Band bottom of a hexagonal array of dots and antidots with plane group p3

A particle in the infinite continuum has H = −∇²/(4π²) + V. The cell is spanned by two unit vectors 120° apart. With centres in fractional coordinates, V = −1.5 in discs of radius 0.13 centred at (0.45, 0.05), (0.6, 0.55) and (0.95, 0.4); V = 1.5 in a disc of radius 0.09 centred at (1/3, 2/3); and V = 0 elsewhere. Bound its least energy E₀.

Bounds are rounded outwards (lower ones down, upper ones up), and each term in a sum's upper bound is rounded up. Percentage widths come from the printed numbers.

The discs fill f = 3×π×0.13²/(√3/2) ≈ 0.18392 and π×0.09²/(√3/2) ≈ 0.029384 of the cell. So ⟨V⟩ ≈ −0.231804, its variance is σ² ≈ 0.4262, and −1.5 ≤ E₀ ≤ −0.231. Wave vectors are listed in the reciprocal basis, so exp(2πi G·r) is periodic for integers G = (h, j), and |G|² = (4/3)[h² + hj + j²]. The ground state is periodic, and every wave but the constant has kinetic energy t = |G|² ≥ 4/3. Temple's bound is ⟨V⟩ − σ²/(4/3 − 1.5 − ⟨V⟩) ≥ −6.78, no better than min V. Capping all those t at 4/3 lowers H to 4/3 + V minus 4/3 times the projector on the constant. So E is a lower bound if 4/3 + V − E is positive, with harmonic mean at least 4/3. At E = −0.689 that mean is 1/(0.18392/(4/3 − 0.811) + 0.029384/(4/3 + 2.189) + 0.786696/(4/3 + 0.689)) ≈ 1.3343.

The Fourier coefficients are V(G) = Σ V f F S, where F = 2J₁(x)/x at x = 2π|G| × radius, and S is the mean of exp(−2πi G·r) over the centres. Let w sum |V(G)|² over a set of equivalent G, so that by Parseval the w total σ². Off the constant, H ≥ t − 1.5, so by the Schur complement any E below −1/6 with Σ w/(t − 1.5 − E) ≤ ⟨V⟩ − E is a lower bound. Try E = −0.484, with F and w calculated from unrounded values:

G | count | t | x | F | S | w | w/(t − 1.016) ≤
(1, 0) | 6 | 4/3 | 0.94, 0.65 | 0.893, 0.948 | −0.270 + 0.196i, −0.5 − 0.866i | 0.05522 | 0.1741
(1, 1) | 6 | 4 | 1.63, 1.13 | 0.702, 0.848 | −0.333 − 0.539i, 1 | 0.1277 | 0.0428
(2, 0) | 6 | 16/3 | 1.89, 1.31 | 0.616, 0.801 | 0.642 + 0.075i, −0.5 + 0.866i | 0.09855 | 0.0229
(1, 2) | 6 | 28/3 | 2.50, 1.73 | 0.399, 0.671 | −0.420 + 0.753i, −0.5 + 0.866i | 0.02572 | 0.0031
(2, 1) | 6 | 28/3 | 2.50, 1.73 | 0.399, 0.671 | 0.214 + 0.119i, −0.5 − 0.866i | 0.0178 | 0.0022
(3, 0) | 6 | 12 | 2.83, 1.96 | 0.283, 0.591 | 0.103 + 0.317i, 1 | 0.00561 | 0.0006
(2, 2) | 6 | 16 | 3.27, 2.26 | 0.143, 0.483 | 0.127, 1 | 0.00159 | 0.0002
(1, 3) | 6 | 52/3 | 3.40, 2.35 | 0.105, 0.450 | −0.074 − 0.407i, −0.5 − 0.866i | 0.000535 | 0.0001
(3, 1) | 6 | 52/3 | 3.40, 2.35 | 0.105, 0.450 | −0.466 − 0.799i, −0.5 + 0.866i | 0.00986 | 0.0007

The remaining 0.0836, or 20% of σ², has t ≥ 64/3 and adds at most 0.0042. The total, 0.2509, is under ⟨V⟩ − E ≥ 0.2521, so E₀ ≥ −0.484, which beats −0.689.

Now keep all waves below t = Λ, and write [g] for a function's matrix in them. Schur's bound subtracts ([V²] − [V]²)/(Λ − 1.5 − E) from [V]. Capping the kinetic energy at Λ replaces [V] by [1/(Λ + V − E)]⁻¹ − Λ + E, since a positive g is at least [1/g]⁻¹. Either way, E is a lower bound if t plus that matrix has no eigenvalue below E.

waves | Λ | Ritz (upper) | Schur | capped | width/(⟨V⟩ − E₀) | time
1 | 4/3 | −0.23 | −0.86 | −0.69 | 432% | 5 ms
7 | 4 | −0.27 | −0.42 | −0.39 | 113% | 5 ms
19 | 28/3 | −0.326 | −0.352 | −0.349 | 22% | 6 ms
73 | 28 | −0.3370 | −0.3407 | −0.3406 | 3.4% | 29 ms
199 | 76 | −0.33799 | −0.33874 | −0.33874 | 0.70% | 0.2 s
595 | 676/3 | −0.33819 | −0.33834 | −0.33834 | 0.14% | 2.6 s

So −0.33834 ≤ E₀ ≤ −0.33819. From 73 waves on, the width falls about as Λ^−1.5. The Ritz state has kinetic energy 0.11, and 31% and 1.3% of its weight in the two sets of discs, which fill 18% and 2.9%.

Second-order perturbation theory has Σw/t ≈ 0.0414 + 0.0319 + 0.0185 + 0.0028 + 0.0019 + 0.0005 + 0.0001 + 3×10⁻⁵ + 0.0006, plus at most 0.0040. Its energy, in [−0.334, −0.329], is provably too high.

At other strengths:

V scaled by | ⟨V⟩ | capped, one wave | E₀ from 199 waves
−1 | 0.232 | −0.306 | [0.1362, 0.1369]
0.25 | −0.058 | −0.081 | [−0.0643, −0.0642]
1 | −0.232 | −0.689 | [−0.33874, −0.33799]
4 | −0.927 | −4.963 | [−2.694, −2.679]